3 particles with the Coulomb repulsion 1/r in a periodic 3D cell

3 identical classical particles lie in a periodic cell of volume 3, which is the primitive cell of an fcc lattice. They and their images interact by v(r) = 1/r, in a uniform neutralizing background. Enclose e₀, the least value of the energy per particle e.

Bounds, including those on the frustration, are rounded outwards (lower ones down, upper ones up). Gaps come from the printed bounds.

The edges are 1.619, 1.619, 1.619, and the wave exp(2πik·x) with indices (n₁ n₂ n₃) has k² = q/5.241, where q = 3n₁² + 3n₂² + 3n₃² − 2n₁n₂ − 2n₁n₃ − 2n₂n₃. Take Ewald's split v = s + w with s = erfc(√π r)/r, and let a hat denote the Fourier transform. Then e = b + ½ Σ s(r) + ½ Σ m ŵ(k). The first sum is over a particle's partners and images, averaged over particles, and the second over k ≠ 0, with m = |Σ exp(2πik·x)|²/9. The constant is b = [−ŝ(0) − w(0)]/2 = −1.5. Both sums are nonnegative, and a particle's own images give 0.000184, so e₀ ≥ −1.500.

A Bravais lattice fits if its reciprocal basis has integer indices with determinant ±3. The best found are:
basis | q | first three r (partners) | ½ Σ s | ½ Σ m ŵ | e, at most
(1 0 0) (1 1 2) (0 1 −1) | 3, 8, 8 | 0.935 (6), 1.322 (2), 1.619 (18) | 0.06241 | 0.09863 | −1.338
(1 0 1) (0 1 1) (1 1 −1) | 4, 4, 11 | 0.763 (2), 1.207 (8), 1.526 (2) | 0.082 | 0.080 | −1.338
(1 0 0) (0 1 0) (1 1 3) | 3, 3, 19 | 0.54 (2), 1.079 (2), 1.428 (8) | 0.334 | 0.225 | −0.941
The best of 303 numerical descents is lower by 0.055. Its fractional coordinates are about (0 0 0), (0.25 0.25 0.25), (0.5 0.5 0.5). A particle's nearest partners average 5.33 at 0.99 and 4 at 1.14, and its verified energy gives e₀ ≤ −1.393.

Following Delsarte and Yudin, move a function g(x) = Σ g_k cos(2πk·x)/3 from the first sum to the second. Both stay nonnegative if g lies below s summed over images and g_k ≥ −ŵ(k), and the bound rises by [g₀ − g(0)]/2. Linear programs find g, and Taylor bounds on boxes prove the inequality. Gaps are relative to the 0.107 between b and the upper bound. Unused waves have g_k = 0, so their ½ Σ m ŵ is dropped, which is listed for the best trial on the same scale. The relaxed (dual) optimum can give an unused wave an impossible m ≤ −0.002, and the first with k² < 5.5 is named.
q up to | waves | lower bound | gap | dropped | violated | seconds
3 | 8 | −1.463 | 65% | 22% | – | 0.07
4 | 14 | −1.426 | 31% | 10% | – | 0.07
12 | 58 | −1.415 | 21% | under 0.1% | – | 0.08
19 | 88 | −1.415 | 21% | under 0.1% | – | 0.08
24 | 136 | no gain | – | under 0.1% | – | 0.08
So −1.415 ≤ e₀ ≤ −1.393.

The waves of the best certificate, with m averaged over those related by symmetry (uncertified; 0 means zero within the solvers' tolerance):
indices | number | q | k | ŵ | ŵ + g_k | m, relaxed | m, trial
(1 1 1) | 8 | 3 | 0.757 | 0.0921 | 0.0464 | 0 | 0.11
(1 1 0) | 6 | 4 | 0.874 | 0.0379 | 0 | 0.33 | 0.11
(2 1 1) | 12 | 8 | 1.235 | 0.00172 | 0 | 1 | 1
(2 2 1) | 24 | 11 | 1.449 | 0.000208 | 0.00012 | 0 | 0.11
(2 2 2) | 8 | 12 | 1.513 | 0.000105 | 0 | 0.33 | 0.11
(2 2 0) | 6 | 16 | 1.747 | 7.13×10⁻⁶ | 0 | 1 | 1
(3 2 2) | 24 | 19 | 1.904 | 9.95×10⁻⁷ | 0.00012 | 0 | 0.11
(3 2 1) | 24 | 20 | 1.953 | 5.19×10⁻⁷ | 0 | 0.33 | 0.11
(3 3 2) | 24 | 24 | 2.140 | 3.93×10⁻⁸ | 0 | 1 | 1
Over all waves, and from unrounded values, the trial's ½ Σ (ŵ + g_k) m is over 99% of the gap, with 98% from (1 1 1), and its pairs' s − g is the rest.

The infinite bcc crystal has e = −1.4442. This cell provably frustrates it, by between 0.029 and 0.052 per particle.